Choosing moments to bound the energy of a seven-site cluster with 11 bonds in the Hubbard model

The seven sites have one orbital each, and the 11 bonds are 1–2–3–4–5–6, 1–6, 2–7, 3–6, 3–7, 4–7 and 5–7. The Hamiltonian is H = −t Σ hᵢⱼ + Σ εᵢnᵢ + U Σ nᵢ↑nᵢ↓, where hᵢⱼ = Σσ (c†ᵢσ cⱼσ + h.c.) hops along a bond. Here t = 1 and U = 4, so energies are in units of t. The site energy εᵢ is 3 on site 6, and 0 elsewhere.

E₀ is the lowest energy of this finite lattice model with four electrons. Which of 11 families of constraints raise a lower bound on it most?

Bounds are rounded outwards (lower ones down, upper ones up), and in the table of candidates, shares between 1.5% and 2% are rounded down. Unless stated otherwise, gaps and percentages come from the printed numbers.

The one-electron levels are −3.135, −1.061, −0.139, 0.581, 1.122, 1.682 and 3.950, so four free electrons close a shell below a gap of 0.922, at a total of −8.39. With the interaction, the best determinant found, which breaks spin symmetry with |n↑ − n↓| up to 0.77, gives E₀ ≤ −6.0971338, and a Lanczos vector of spin 0 over 441 determinants gives E₀ ≤ −6.6965158. Their difference, 0.5993820, serves as the correlation energy.

A ground state makes the matrix ⟨A†B⟩ positive semidefinite for A, B in any list of operators, and has ⟨A†(Σnᵢ − 4)⟩ = 0, so the least ⟨H⟩ under these conditions is a lower bound. The first list has 1, cᵢσ, nᵢ, nᵢ↑nᵢ↓, cᵢ↑cᵢ↓, the spins Sᵢ and their adjoints. Averaging over spin rotations leaves 161 unknown moments, and the bound is −8.3916509, which up to rounding is no better than dropping the interaction. No state has the optimal moments found. They make site 2 empty, single and double with probabilities p₀ = 0.113, p₁ = 0.887 and p₂ = 0.000, for which Cauchy–Schwarz limits √(⟨h₁₂⟩² + ⟨h₂₃⟩² + ⟨h₂₇⟩²) to √(8p₁)(√p₀ + √p₂) = 0.90, yet they have √(1.557² + 0.957² + 0.512²) = 1.90.

At site 2 the equations of motion are
  [c₂↑, H] = −c₁↑ − c₃↑ − c₇↑ + 4n₂↓c₂↑,
  [n₂↓c₂↑, H] = 4n₂↓c₂↑ − (n₂↓c₁↑ − S⁻₂c₁↓ + c†₁↓c₂↑c₂↓) − (n₂↓c₃↑ − S⁻₂c₃↓ + c†₃↓c₂↑c₂↓) − (n₂↓c₇↑ − S⁻₂c₇↓ + c†₇↓c₂↑c₂↓).
They suggest some of these 11 candidates, each taken together with adjoints, spin-rotated images and i ↔ j:
- Hubbard operators: nᵢ↓cᵢ↑ on the 7 sites
- bond hops: c†ᵢσ cⱼσ′ on the 11 bonds
- bond pairs: cᵢσ cⱼσ′ on the 11 bonds
- spin-dressed electrons: Sᶻᵢcⱼ↑ + S⁻ᵢcⱼ↓ on the 11 bonds
- charge-dressed electrons: nᵢcⱼ↑ on the 11 bonds
- pair-dressed holes: c†ⱼ↓cᵢ↑cᵢ↓ on the 11 bonds
- spin-3/2 operators: S⁺ᵢcⱼ↓ on the 11 bonds
- electron triples: cᵢ↑cᵢ↓cⱼ↑ on the 11 bonds
- distant spin dressings: Sᶻᵢcₖ↑ + S⁻ᵢcₖ↓ on the 9 pairs i, k two bonds apart
- distant pair dressings: c†ₖ↓cᵢ↑cᵢ↓ on the 9 pairs i, k two bonds apart
- two-site density matrices: ρ ⪰ 0 on the 11 bonds

Each round tries every candidate left. The table gives the share of the remaining gap that it closes, and the best is kept. A row ends when its family is kept. We stop after six rounds. Figures for sets whose bounds aren't printed use unrounded values.

candidate | round 1 | round 2 | round 3 | round 4 | round 5 | round 6
Hubbard operators | 74%
bond hops | 62% | 14% | 16% | 10% | 5% | 5%
bond pairs | 19% | 0.1% | <0.1% | 0% | 0% | 1%
spin-dressed electrons | 0% | 67%
charge-dressed electrons | 13% | 35% | 44% | 45%
pair-dressed holes | 60% | 19% | 23% | 21% | 49%
spin-3/2 operators | 0% | 0% | 10% | 6% | 3% | 4%
electron triples | 0% | 0% | 1.9% | 1% | 1% | 5%
distant spin dressings | 0% | 60% | 59%
distant pair dressings | 9% | 26% | 15% | 14% | 36% | 49%
two-site density matrices | 43% | 12% | 14% | 10% | 0.2% | 0.5%

round | added | moments | largest block | seconds for the kept set | E₀ ≥ | gap/correlation energy
1 | Hubbard operators | 224 | 14 | 0.04 | −7.1332367 | 73%
2 | spin-dressed electrons | 621 | 36 | 0.3 | −6.8402721 | 24%
3 | distant spin dressings | 1109 | 54 | 1.4 | −6.7561467 | 9.9%
4 | charge-dressed electrons | 1821 | 76 | 4.5 | −6.7293333 | 5.5%
5 | pair-dressed holes | 2796 | 98 | 10 | −6.7134162 | 2.8%
6 | distant pair dressings | 3379 | 116 | 17 | −6.7051689 | 1.4%

The spin-dressed electrons work together with the Hubbard operators: they raise the bound by under 0.001 in round 1, but by 0.2929646 in round 2. Once the Hubbard operators are in, the gain from bond hops falls from 1.053 to 0.062. Leaving one family out of the final set multiplies its gap by 7.8 (Hubbard operators), 5.6 (spin-dressed electrons), 3.0 (distant spin dressings), 2.9 (charge-dressed electrons), 2.4 (pair-dressed holes) and 1.95 (distant pair dressings).

Here are some uncertified moments of the optima found, beside the trial state's. Spin correlations are left out where the energy needn't fix them yet.

moment | round 1 | round 2 | round 6 | trial state
⟨n₁⟩ | 0.821 | 0.779 | 0.782 | 0.783
⟨n₂⟩ | 0.659 | 0.721 | 0.741 | 0.743
⟨n₃⟩ | 0.570 | 0.559 | 0.542 | 0.540
⟨n₄⟩ | 0.569 | 0.607 | 0.619 | 0.619
⟨n₅⟩ | 0.694 | 0.663 | 0.653 | 0.652
⟨n₁↑n₁↓⟩ | 0.016 | 0.027 | 0.032 | 0.033
⟨n₂↑n₂↓⟩ | 0.018 | 0.051 | 0.060 | 0.062
⟨n₃↑n₃↓⟩ | 0.025 | 0.031 | 0.034 | 0.035
⟨n₄↑n₄↓⟩ | 0.025 | 0.037 | 0.043 | 0.043
⟨n₅↑n₅↓⟩ | 0.020 | 0.029 | 0.033 | 0.034
⟨h₁₂⟩ | 1.059 | 1.103 | 1.128 | 1.134
⟨h₁₆⟩ | 0.495 | 0.413 | 0.384 | 0.381
⟨h₂₃⟩ | 0.916 | 0.964 | 0.966 | 0.966
⟨h₂₇⟩ | 0.548 | 0.517 | 0.490 | 0.485
⟨h₃₄⟩ | 0.669 | 0.613 | 0.590 | 0.588
⟨S₁·S₂⟩ | – | −0.293 | −0.304 | −0.307
⟨S₁·S₆⟩ | – | −0.007 | −0.006 | −0.006
⟨S₂·S₃⟩ | – | −0.109 | −0.121 | −0.121
⟨S₂·S₇⟩ | – | −0.040 | −0.030 | −0.029

The mean occupations per one-electron orbital, each rounded on its own, are:

level | round 1 | round 2 | round 6 | trial state
−3.135 | 1.952 | 1.930 | 1.922 | 1.923
−1.061 | 1.428 | 1.644 | 1.715 | 1.725
−0.139 | 0.583 | 0.295 | 0.201 | 0.189
0.581 | 0.030 | 0.068 | 0.071 | 0.070
1.122 | 0.004 | 0.029 | 0.039 | 0.039
1.682 | 0.003 | 0.032 | 0.047 | 0.048
3.950 | 0.0005 | 0.003 | 0.006 | 0.006

With the multipliers checked in interval arithmetic, the families kept give −6.7051689 ≤ E₀ ≤ −6.6965158. For other values of U, here is the bracket with the first list and Hubbard operators, and the share of it that one more family closes.

U | −8 | −2 | 1 | 2 | 8 | 16
E₀ ≤ | −18.606 | −10.085 | −7.795 | −7.334 | −6.011 | −5.455
E₀ ≥ | −19.149 | −10.270 | −7.852 | −7.515 | −6.760 | −6.456
bond hops | 6% | 9% | 9% | 13% | 13% | 15%
bond pairs | 0% | 0% | 0% | <0.1% | 0.1% | 0.2%
spin-dressed electrons | 16% | 32% | 62% | 65% | 66% | 65%
charge-dressed electrons | 36% | 38% | 40% | 37% | 35% | 38%
pair-dressed holes | 24% | 26% | 29% | 24% | 14% | 10%
spin-3/2 operators | 0% | 0% | 0% | 0% | 0% | 0%
electron triples | 0% | 0% | 0% | 0% | 0% | 0%
distant spin dressings | 10% | 40% | 62% | 62% | 55% | 43%
distant pair dressings | 13% | 29% | 31% | 30% | 19% | 11%
two-site density matrices | 7% | 2% | 5% | 9% | 14% | 15%